Raising a 2-RDM bound without knowing the answer: 8 electrons in 6 orbitals of nitryl chloride with its N–O4 bond stretched to 1.80 Å

Nitryl chloride (ClNO₂, SMILES Cl[N+](=O)[O-], with its heavy atoms numbered from the left), with its N–O4 bond stretched from 1.16 to 1.80 Å. It lies in the xy plane. Bond lengths in Å: N–O3 1.16. We keep 8 electrons in 6 localized RHF/6-31G* orbitals, and freeze the other 32. Filled in the mean field: 1 = s(O4), 2 = sp(N), 3 = πz(N–O3), 4 = p(O4). Empty: 5 = πz*(N–O3), 6 = σ*(N–O4).

H = Σ h_pq E_pq + ½ Σ (pq|rs)(E_pq E_rs − δ_qr E_ps), where E_pq = a_p†a_q + b_p†b_q, and a and b annihilate up and down electrons. Our bounds are for this finite model, defined by these rounded integrals, with h_pq = h_qp, (pq|rs) = (qp|rs) = (rs|pq) and all others zero. Repulsion integrals under 2 were replaced by their mean field. All energies are in millihartree.
h11 = −4536, h22 = −4022, h33 = −3071, h44 = −3852, h55 = −2924, h66 = −3862, h12 = −159, h14 = 1, h16 = 205, h24 = −4, h26 = 121, h35 = −385, h46 = 5
(11|11) = 799, (11|22) = 373, (11|33) = 221, (11|44) = 761, (11|55) = 251, (11|66) = 728, (22|22) = 765, (22|33) = 447, (22|44) = 368, (22|55) = 535, (22|66) = 454, (33|33) = 604, (33|44) = 222, (33|55) = 577, (33|66) = 267, (44|44) = 782, (44|55) = 250, (44|66) = 680, (55|55) = 601, (55|66) = 307, (66|66) = 737
(12|12) = 14, (14|14) = 155, (15|15) = 3, (16|16) = 138, (23|23) = 32, (24|24) = 6, (25|25) = 65, (26|26) = 83, (35|35) = 184, (36|36) = 4, (46|46) = 36, (56|56) = 9
(11|12) = 5, (11|16) = 9, (11|24) = 2, (11|26) = −115, (11|35) = 42, (22|12) = 9, (22|14) = 4, (22|16) = −71, (22|24) = 2, (22|26) = 124, (22|35) = 157, (22|46) = −3, (33|12) = −2, (33|14) = −4, (33|16) = −32, (33|24) = −4, (33|26) = 74, (33|35) = −50, (44|12) = 9, (44|16) = −12, (44|24) = 2, (44|26) = −102, (44|35) = 41, (55|12) = −3, (55|16) = −38, (55|24) = −2, (55|26) = 94, (55|35) = 18, (66|12) = 12, (66|16) = −23, (66|26) = −86, (66|35) = 61
(12|16) = −40, (12|26) = −8, (12|35) = −2, (13|23) = −2, (13|25) = −3, (14|24) = 5, (14|35) = 3, (14|46) = −10, (15|23) = −3, (15|25) = −5, (16|26) = −7, (16|35) = −13, (23|25) = 45, (23|36) = 9, (23|56) = 15, (24|35) = 2, (24|46) = −12, (25|36) = 13, (25|56) = 21, (26|35) = 39, (36|56) = 5

We want a good lower bound on the energy E of the lowest singlet, and will compare with a trial state only at the end. The variational 2-RDM (two-electron reduced density matrix) lower bound, or bootstrap, is a semidefinite program. Its unknowns are the one- and two-body moments (expectation values), and it minimizes ⟨H⟩ under conditions that the true state meets. The moments that it finds, the minimizer, need not be those of any state. They can be taken real, and averaged over spin rotations and the changes of orbitals' signs that leave H unchanged. We start with the sum rules ⟨N⟩ = 8, ⟨E_pq N⟩ = 8⟨E_pq⟩ and ⟨S²⟩ = 0, and with ⟨O†O⟩ ≥ 0 for every O that removes two electrons (the P condition), adds two (Q) or moves one (G). At each step we try further conditions, going on to larger ones, up to a limit, if none gains much. We shortlist them by their results, and from that list keep the cheapest that gains at least half as much as the best.

For orbital 1, say, α1 = a1†a1, β1 = b1†b1, α1′ = 1 − α1, n1 = E11, m1 = 2 − n1, S1 is its spin, and z1, s1 and d1 project on zero, single and double occupation. Numbers are computed in floating point unless they are called proved. Proved bounds are rounded outwards. Unproved energies and gains can be off by 1 in their last digit, as we round them so that they add up. Working uses the printed numbers, an expectation value given without working uses the unrounded moments, and a 0 may be a small number rounded.

Step 1. P, Q and G give −18928.494. We show a few of the moments, rounded, in units of 10⁻⁴.
moment | meaning | minimizer
n5 | electrons in πz*(N–O3) | 1138
m3 | holes in πz(N–O3) | 958
n6 | electrons in σ*(N–O4) | 592
m3n5 | holes in πz(N–O3) times electrons in πz*(N–O3) | 1899
m4n6 | holes in p(O4) times electrons in σ*(N–O4) | 725
m2n6 | holes in sp(N) times electrons in σ*(N–O4) | 428
S4·S5 | spin correlation of p(O4) and πz*(N–O3) | −113
S5·S6 | spin correlation of πz*(N–O3) and σ*(N–O4) | −23
S2·S6 | spin correlation of sp(N) and σ*(N–O4) | −22
E53² | a pair from πz(N–O3) to πz*(N–O3) | −4109
E64² | a pair from p(O4) to σ*(N–O4) | −2137
E62² | a pair from sp(N) to σ*(N–O4) | −1578

Erdahl's T1 condition is ⟨O†O + OO†⟩ ≥ 0 for any sum O of products of three annihilators. The three-body terms cancel. T2 is like T1, but for products of a creator followed by two annihilators. The negative eigenvalues of the whole T1 matrix, over spin orbitals, add up to −560 in those units, with most weight on products of the orbitals 235 (14%), 255 (14%), 466 (13%) and 256 (12%). Those of T2 add up to −4710, led by 4†25 (8%), 3†26 (6%), 2†34 (6%) and 6†35 (5%).

To find the numbered tests, we scan thousands of simple inequalities at the minimizer, and pick a few that it breaks, favouring short ones with a large estimated gain.

(1) X = α1′ + α5 + β5 − β1′ − β2′ − β3′ takes integer values, so X(X − 1) ≥ 0.
⟨½X(X − 1)⟩ = ⟨β1′ + β2′ + β3′ − α1′β1′ − α1′β2′ + β1′β2′ − α1′β3′ + β1′β3′ + α1′α5 − β1′α5 + α1′β5 − β1′β5 + β2′β3′ − β2′α5 − β2′β5 − β3′α5 − β3′β5 + α5β5⟩ = 59 + 121 + 479 − 56 − 7 + 5 − 7 + 5 + 14 − 14 + 14 − 14 + 23 − 99 − 85 − 470 − 479 + 483 = −28, which is impossible.

(2) The spin of πz*(N–O3) can couple to sp(N) only while that holds one electron, and S2·S5 is −¾ in a singlet and ¼ in a triplet. So S2·S5 ≤ ¼ s2.
⟨¼ s2 − S2·S5⟩ = ¼(47) − 21 = −9.25, which is impossible.

T2′ extends T2 by letting each of its two squares add its own single annihilators, on any of the same orbitals, to O. Three sets in braces give the orbitals for each of O's three factors. Doublet or quartet limits O to that spin. We can ask that a few orbitals have a positive reduced density matrix, with only the electron numbers and spins that the other orbitals can complete. Its higher moments are new unknowns, shared with any other condition on those orbitals.
A condition's cost is its number of Lagrange multipliers: one for an equation or inequality, and r(r + 1)/2 for each spin block with r rows, which makes 2034 for P, Q and G. Its least eigenvalue is that of its matrix at the current minimizer, in the moments' units, with a row for each distinct product of operators. Its gain is the rise in the bound when we add it and solve again. A density matrix has a row for each allowed state. Higher moments are chosen to make the least eigenvalue as large as possible, even where kept conditions share them.
To search for good orbitals for a type of condition, we estimate the gains of many choices, solve with up to three of the most promising, and list the best. Other candidates may just take the orbitals of a numbered test. In all we solve with 8 conditions, and list 6.
condition | cost | least eigenvalue | gain
(1) alone | 1 | – | 0.197
(2) alone | 1 | – | 0.077
density matrix of {2,5} | 15 | −4.7 | 0.077
density matrix of {2,4,5} | 91 | −7.1 | 1.197
T2′ on {2,4}†{5}{2,4} | 115 | −64 | 0.427
quartet T1 | 210 | 3.5 | 0.000
We keep the density matrix of {2,4,5}, and the bound rises to −18927.297.

Step 2. From here on we mostly pick moments that have changed a lot, or that a test below depends on.
moment | meaning | last minimizer | minimizer
m2 | holes in sp(N) | 241 | 216
m3m4 | holes in πz(N–O3) times holes in p(O4) | 15 | 161
m3n5 | holes in πz(N–O3) times electrons in πz*(N–O3) | 1899 | 1905
S4·S5 | spin correlation of p(O4) and πz*(N–O3) | −113 | −43
E61² | a pair from s(O4) to σ*(N–O4) | −1461 | −1514

The negative eigenvalues of T1 add up to −336, led by 355 (19%), 235 (17%), 466 (17%) and 255 (10%). Those of T2 add up to −3254, led by 6†35 (5%), 6†56 (4%), 6†36 (4%) and 3†35 (3%).

(3) This tests the amplitude for moving an electron from sp(N) to σ*(N–O4) with the T2 operators u = b2†a2a6, v = b3†a3a6 and w = b5†a2a5, writing (u,v) for ⟨u†v + vu†⟩.
(u,u) = ⟨α2β2′α6 + α2′β2α6′⟩ = ⟨α2′ − α2′β2′ − α2′α6 + β2′α6⟩ = 108 − 77 − 87 + 73 = 17
(v,v) = ⟨α3β3′α6 + α3′β3α6′⟩ = ⟨α3′ − α3′β3′ − α3′α6 + β3′α6⟩ = 480 − 450 − 58 + 66 = 38
(w,w) = ⟨α2α5β5′ + α2′α5′β5⟩ = ⟨α5 − α2′α5 + α2′β5 − α5β5⟩ = 545 − 71 + 75 − 488 = 61
(u,v) = ⟨−a2†b3†b2a3⟩ = −20
(u,w) = ⟨−a6†b5†b2a5⟩ = 37
(v,w) = 0
For O = 2u + v − w, (O,O) = 4(17) + 38 + 61 + 4(−20) − 4(37) − 2(0) = −61, which is impossible.

(4) X = n5 − m3, the electrons in πz(N–O3) and πz*(N–O3) less 2, takes integer values, so X² ≥ X.
⟨X⟩ = ⟨n5 − m3⟩ = 1090 − 961 = 129
⟨X²⟩ = ⟨m3 + n5 + 2 z3 + 2 d5 − 2 m3n5⟩ = 961 + 1090 + 2(450) + 2(488) − 2(1905) = 117
⟨½X(X − 1)⟩ = ½(117) − ½(129) = −6, which is impossible.

Braces limit O to some orbitals.
We solve with 17 conditions, and list 9.
condition | cost | least eigenvalue | gain
(3) alone | 1 | – | 0.050
(3) with any coefficients | 6 | −9.8 | 0.056
density matrix of {3,5} | 15 | −0.75 | 0.008
(4) for every choice of orbitals | 15 | – | 0.008
quartet T1 on {1,2,3,4,5} | 55 | 9.7 | 0.000
T2′ on {1,2} | 81 | −6.2 | 0.030
density matrix of {2,3,5} | 91 | −2.8 | 0.816
T2′ on {2,4}†{5}{2,4} | 115 | 13 | 0.000
T2′ on {1,2,6}†{3,5}{3,5} | 259 | −28 | 0.245
The last addition has cut the gain of T2′ on {2,4}†{5}{2,4} from 0.427 to 0.000. We keep the density matrix of {2,3,5}, and the bound rises to −18926.481.

Step 3.
moment | meaning | last minimizer | minimizer
d5 | πz*(N–O3) doubly occupied | 488 | 505
m4 | holes in p(O4) | 313 | 270
n5 | electrons in πz*(N–O3) | 1090 | 1071
S4·S5 | spin correlation of p(O4) and πz*(N–O3) | −43 | −14
E61² | a pair from s(O4) to σ*(N–O4) | −1514 | −1550

The negative eigenvalues of T1 add up to −275, led by 466 (19%), 235 (17%), 355 (13%) and 266 (10%). Those of T2 add up to −3242, led by 6†56 (4%), 1†25 (3%), 6†35 (3%) and 2†46 (3%).

(5) This tests the amplitude for moving an electron from sp(N) to σ*(N–O4) with the T2 operators u = b2†a2a6, v = b5†a2a5, w = b5†a5a6 and x = b4†a4a6.
(u,u) = ⟨α2β2′α6 + α2′β2α6′⟩ = ⟨α2′ − α2′β2′ − α2′α6 + β2′α6⟩ = 95 − 67 − 82 + 67 = 13
(v,v) = ⟨α2α5β5′ + α2′α5′β5⟩ = ⟨α5 − α2′α5 + α2′β5 − α5β5⟩ = 536 − 64 + 68 − 505 = 35
(w,w) = ⟨α5β5′α6 + α5′β5α6′⟩ = ⟨β5 − α5β5 + α5α6 − β5α6⟩ = 536 − 505 + 86 − 101 = 16
(x,x) = ⟨α4β4′α6 + α4′β4α6′⟩ = ⟨α4′ − α4′β4′ − α4′α6 + β4′α6⟩ = 135 − 111 − 133 + 128 = 19
(u,v) = ⟨−a6†b5†b2a5⟩ = 28
(u,w) = ⟨−a2†b5†b2a5⟩ = 3
(u,x) = ⟨−a2†b4†b2a4⟩ = 2
(v,w) = ⟨−a6†a2α5 + a6†a2β5⟩ = −(−8) + (−36) = −28
(v,x) = 0
(w,x) = ⟨−a4†b5†b4a5⟩ = −10
For O = 2u − 2v − 2w − x, (O,O) = 4(13) + 4(35) + 4(16) + 19 − 8(28) − 8(3) − 4(2) + 8(−28) + 4(0) + 4(−10) = −245, which is impossible.

We solve with 12 conditions, and list 6.
condition | cost | least eigenvalue | gain
(5) alone | 1 | – | 0.148
(5) with any coefficients | 10 | −20 | 0.162
T2′ on {1,2} | 81 | −6.2 | 0.044
density matrix of {2,5,6} | 91 | −3.3 | 1.001
quartet T1 | 210 | 2.2 | 0.000
T2′ on {2,5}†{2,5}{2,6} | 231 | −28 | 0.121
We keep the density matrix of {2,5,6}, and the bound rises to −18925.480.

Step 4.
moment | meaning | last minimizer | minimizer
m3n6 | holes in πz(N–O3) times electrons in σ*(N–O4) | 202 | 116
n5n6 | electrons in πz*(N–O3) times electrons in σ*(N–O4) | 373 | 216
E64² | a pair from p(O4) to σ*(N–O4) | −1941 | −2185
E62m2 | an electron from sp(N) to σ*(N–O4), times holes in sp(N) | 44 | 30
E63E32 | electrons from πz(N–O3) to σ*(N–O4) and from sp(N) to πz(N–O3) | 4 | −40

The negative eigenvalues of T1 add up to −186, led by 466 (14%), 235 (13%), 256 (12%) and 456 (9%). Those of T2 add up to −2084, led by 6†56 (5%), 5†35 (5%), 6†36 (4%) and 5†56 (3%).

(6) This tests the amplitude for moving two electrons from sp(N) and πz*(N–O3) to πz(N–O3) and σ*(N–O4) with the T2 operators u = b3†a2a3, v = b2†a2a6, w = b6†a2a6 and x = b3†a2a5.
(u,u) = ⟨α2α3β3′ + α2′α3′β3⟩ = ⟨β3′ + α2′α3′ − α2′β3′ − α3′β3′⟩ = 480 + 5 − 25 − 450 = 10
(v,v) = ⟨α2β2′α6 + α2′β2α6′⟩ = ⟨α2′ − α2′β2′ − α2′α6 + β2′α6⟩ = 84 − 51 − 65 + 48 = 16
(w,w) = ⟨α2α6β6′ + α2′α6′β6⟩ = ⟨α6 − α2′α6 + α2′β6 − α6β6⟩ = 244 − 65 + 48 − 220 = 7
(x,x) = ⟨α2β3′α5 + α2′β3α5′⟩ = ⟨α2′ − α2′β3′ − α2′α5 + β3′α5⟩ = 84 − 25 − 50 + 472 = 481
(u,v) = ⟨−a6†b3†b2a3⟩ = −2
(u,w) = ⟨−a3†b6†b3a6⟩ = 9
(u,x) = ⟨−a5†a3α2′ + a5†a3β3′⟩ = −2 + (−48) = −50
(v,w) = ⟨b6†b2α2′ − b6†b2α6⟩ = 15 − 18 = −3
(v,x) = ⟨−a6†b3†b2a5⟩ = 74
(w,x) = ⟨−a5†b6†b3a6⟩ = −3
For O = 4u − 3v − 3w + x, (O,O) = 16(10) + 9(16) + 9(7) + 481 − 24(−2) − 24(9) + 8(−50) + 18(−3) − 6(74) − 6(−3) = −200, which is impossible.

The stability condition is ⟨[O†, [H, O]]⟩ ≥ 0 for every combination O of the E_pq, which keeps N and S and so can't lower the energy.
We solve with 10 conditions, and list 6.
condition | cost | least eigenvalue | gain
(6) with any coefficients | 10 | −6.2 | 0.042
quartet T1 | 210 | 1.3 | 0.000
T2′ on {2,6}†{2,6}{3,5} | 336 | −40 | 0.163
density matrix of {2,3,5,6} | 507 | −2.5 | 1.640
T2′ on {1,2,6} | 606 | −11 | 0.140
stability condition | 666 | – | 0.000
We keep the density matrix of {2,3,5,6}, and the bound rises to −18923.840.

Step 5.
moment | meaning | last minimizer | minimizer
m2 | holes in sp(N) | 169 | 125
m4n5 | holes in p(O4) times electrons in πz*(N–O3) | 122 | 16
n5n6 | electrons in πz*(N–O3) times electrons in σ*(N–O4) | 216 | 80
E41² | a pair from s(O4) to p(O4) | 167 | 163
E61² | a pair from s(O4) to σ*(N–O4) | −1513 | −1518

The negative eigenvalues of T1 add up to −33, led by 355 (23%), 466 (20%), 235 (14%) and 166 (10%). Those of T2 add up to −435, led by 5†35 (4%), 1†25 (4%), 3†35 (4%) and 2†13 (3%).

We solve with 13 conditions, and list 7.
condition | cost | least eigenvalue | gain
quartet T1 | 210 | 1.3 | 0.000
density matrix of {1,2,3,6} | 507 | −0.27 | 0.264
T2′ on {1,2,5} | 606 | −5.1 | 0.014
T2′ on {1,2,3}†{1,5,6}{2,5,6} | 1549 | −5.0 | 0.058
all of T1 | 2695 | −4.5 | 0.170
T2 on {1,2,3,5}†{1,2,5}{3,5,6} | 2874 | −7.6 | 0.101
T2 on {1,2,3,4,5}†{1,2,3,6}{2,3,5,6} | 7945 | −10 | 0.183
We keep the density matrix of {1,2,3,6}, and the bound rises to −18923.576.

We stop here, as the conditions' gains have become small next to their total so far.

How much is still missing? The bound has risen by 4.918, while the sum of T2's negative eigenvalues, in units of 10⁻⁴, has gone from −4710 to −293. But that sum can't see what T2 itself misses, so a small one doesn't mean a small gap. To know, we need an upper bound.
A configuration lists the number of electrons in each orbital. The upper bound comes from a trial state, here the lowest singlet eigenvector, at −18923.293. Its main configurations, with their weights rounded down, are 222200 93.0%, 220220 4.3%, 222002 1.0%, 022202 0.55%, 211211 0.28%, 202202 0.19%. So the gap was 5.201 and is now 0.283, with 95% of it closed.

These five additions cost 1287. Leaving out each addition in turn would lose 0.000, 0.000, 0.000, 1.465 and 0.264. So the density matrix of {2,4,5}, for one, could now be dropped. For comparison, P, Q and G would leave 3.300 with all of T1 at a cost of 2695, or 0.032 with all of T2′ at a cost of 30201.

For the conditions that we kept, the Lagrange multipliers write H as a constant plus terms with nonnegative expectation values (a sum-of-squares certificate, too long to print). Rounding them and the trial state, checking in exact arithmetic and rounding the result outwards proves −18923.576 ≤ E ≤ −18923.292.
Evaluating the certificate in the trial state shows where the remaining gap is, rounded so as to add up: 0.036 in Q, 0.142 in G, 0.003 in the density matrix of {2,3,5}, 0.002 in the density matrix of {2,5,6}, 0.063 in the density matrix of {2,3,5,6} and 0.037 in the density matrix of {1,2,3,6}. The other conditions have under 0.001 each.